Lowest energy at 2 flux quanta per cell in a hexagonal lattice with plane group p3

A spinless charge in the infinite plane has H = (−i∇ − A)² + V, with

V = 0.4 C₁ + 0.3 C₂
C₁ = sin(2x − y) − sin(x − 2y) − sin(x + y)
C₂ = sin 2x − sin 2y − sin(2x − 2y)

The coordinates are the phases bᵢ·r of the cell's reciprocal basis, so ∇² = ∂x² + ∂x∂y + ∂y², with energies in units of ħ²b₁²/2m. Reciprocal vectors G = (h, j) have integer entries, and |G|² = h² + hj + j². Lengths are in units of 1/b₁. The field B = curl A is uniform, and B times the cell's area is 2π × 2. Bound the bottom E₀ of the spectrum.

Bounds are rounded outwards (lower ones down, upper ones up) unless marked ≈, and the factors exp(−X/2) and √(1 − exp(−X)) below are rounded up. Percentages come from the printed numbers.

The cell's area is 4π²/√0.75, so B ≈ 0.27566, and without V the Landau levels are (2n + 1)B. Term by term V ≥ −(0.4×3 + 0.3×3) = −2.1, and subdividing the cell proves V ≥ v = −1.29. Hence E₀ ≥ B + v ≥ −1.015. By the diamagnetic inequality, E₀ is also at least its value with no field, which plane waves put above −0.113. To mix the two, let K = (−i∇ − A)² ≥ B and write H = 0.4K + (0.6K + V). The bracket is at least the bottom of −0.6∇² + V, which plane waves put above −0.185. So E₀ ≥ 0.4B − 0.185 ≥ −0.075, better than either.

Let P project on the lowest Landau level. It turns a wave exp(iG·r) into exp(−X/2) times a unitary, with X = |G|²/2B. These are the waves of V and V²:

wave | G² | sum of coefficients' sizes ≤ | X | exp(−X/2) ≤
C₁ | 3 | 3 | 5.44 | 0.066
C₂ | 4 | 3 | 7.26 | 0.027
C₃ = cos(2x − y) + cos(x − 2y) + cos(x + y) | 3 | 3 | 5.44 | 0.066
C₄ = cos 2x + cos 2y + cos(2x − 2y) | 4 | 3 | 7.26 | 0.027
C₅ = cos(3x − y) + cos(2x − 3y) + cos(x + 2y) | 7 | 3 | 12.7 | 0.002
C₆ = cos(3x − 2y) + cos(2x + y) + cos(x − 3y) | 7 | 3 | 12.7 | 0.002
C₇ = cos 3x + cos 3y + cos(3x − 3y) | 9 | 3 | 16.3 | 0.001
C₈ = cos(4x − 2y) + cos(2x − 4y) + cos(2x + 2y) | 12 | 3 | 21.8 | 0.001
C₉ = cos(4x − y) + cos(3x − 4y) + cos(x + 3y) | 13 | 3 | 23.6 | 0.001
C₁₀ = cos(4x − 3y) + cos(3x + y) + cos(x − 4y) | 13 | 3 | 23.6 | 0.001
C₁₁ = cos 4x + cos 4y + cos(4x − 4y) | 16 | 3 | 29.0 | 0.001

So ‖PVP‖ ≤ 1.2×0.066 + 0.9×0.027 = 0.1035. Each wave leaks out of the level with amplitude √(1 − exp(−X)), so the squared coupling to higher levels is at most (1.2×0.998 + 0.9×1)² ≤ 4.400. It's also at most ‖PV²P‖, and
V² = 0.375 − 0.16 C₃ − 0.09 C₄ − 0.12 C₅ + 0.12 C₆ + 0.16 C₇ + 0.01 C₈ − 0.12 C₉ + 0.12 C₁₀ − 0.045 C₁₁
makes that at most 0.375 + 0.48×0.066 + 0.27×0.027 + 0.36×0.002 + 0.36×0.002 + 0.48×0.001 + 0.03×0.001 + 0.36×0.001 + 0.36×0.001 + 0.135×0.001 ≤ 0.417. The two blocks of H are at least B − 0.1035 ≥ 0.1721 and 3B + v ≥ −0.4631. The 2×2 matrix with that diagonal and squared coupling 0.417 gives E₀ ≥ −0.866, which is no improvement. From above, the level's Gaussian state damps each wave by exp(−X). Centred at (0, 2/3)π, where C₁ ≈ −2.60 and C₂ ≈ 0, it gives E₀ ≤ 0.272.

The unitaries for (1, 0) and (0, 1) commute up to exp(±2πi × 1/2), so they reduce to 2×2 clock and shift matrices, times phases exp(iθ₁) and exp(iθ₂). Now let P keep N levels. At each θ, Ritz's method gives an upper bound. Any E < (2N + 1)B + v is a lower one if no eigenvalue falls below it on subtracting [PV²P − (PVP)²]/[(2N + 1)B + v − E] (Schur). The best state's energy is stationary in θ, so a grid of half-spacing δ misses it by at most ½Σ|V(G)|(|h| + |j|)²δ² ≈ 8.00δ², an allowance that the lower bounds include.

N | (2N + 1)B + v | E₀ ≥ | E₀ ≤ | width/(B − E₀) | allowance for θ | time
1 | −0.46 | −0.836 | 0.230 | 613% | 0.0068 | 1.3 s
2 | 0.09 | −0.471 | 0.219 | 397% | 0.0068 | 1.3 s
4 | 1.19 | −0.073 | 0.188 | 150% | 0.0068 | 1.2 s
8 | 3.40 | 0.078 | 0.120 | 24% | 0.0068 | 1.7 s
32 | 16.63 | 0.0950 | 0.1018 | 3.9% | 0.0068 | 6.1 s

So 0.0950 ≤ E₀ ≤ 0.1018, and the lattice lowers the energy by between 0.1738 and 0.1807. The table's percentages take B − E₀ as 0.1738. At other fields:

flux quanta | B | E₀ | B − E₀
0 | 0 | [−0.113, −0.112] | [0.112, 0.113]
1 | 0.1378 | [−0.019, 0.012] | [0.125, 0.157]
2 | 0.27566 | [0.0950, 0.1018] | [0.1738, 0.1807]
4 | 0.5513 | [0.239, 0.241] | [0.310, 0.313]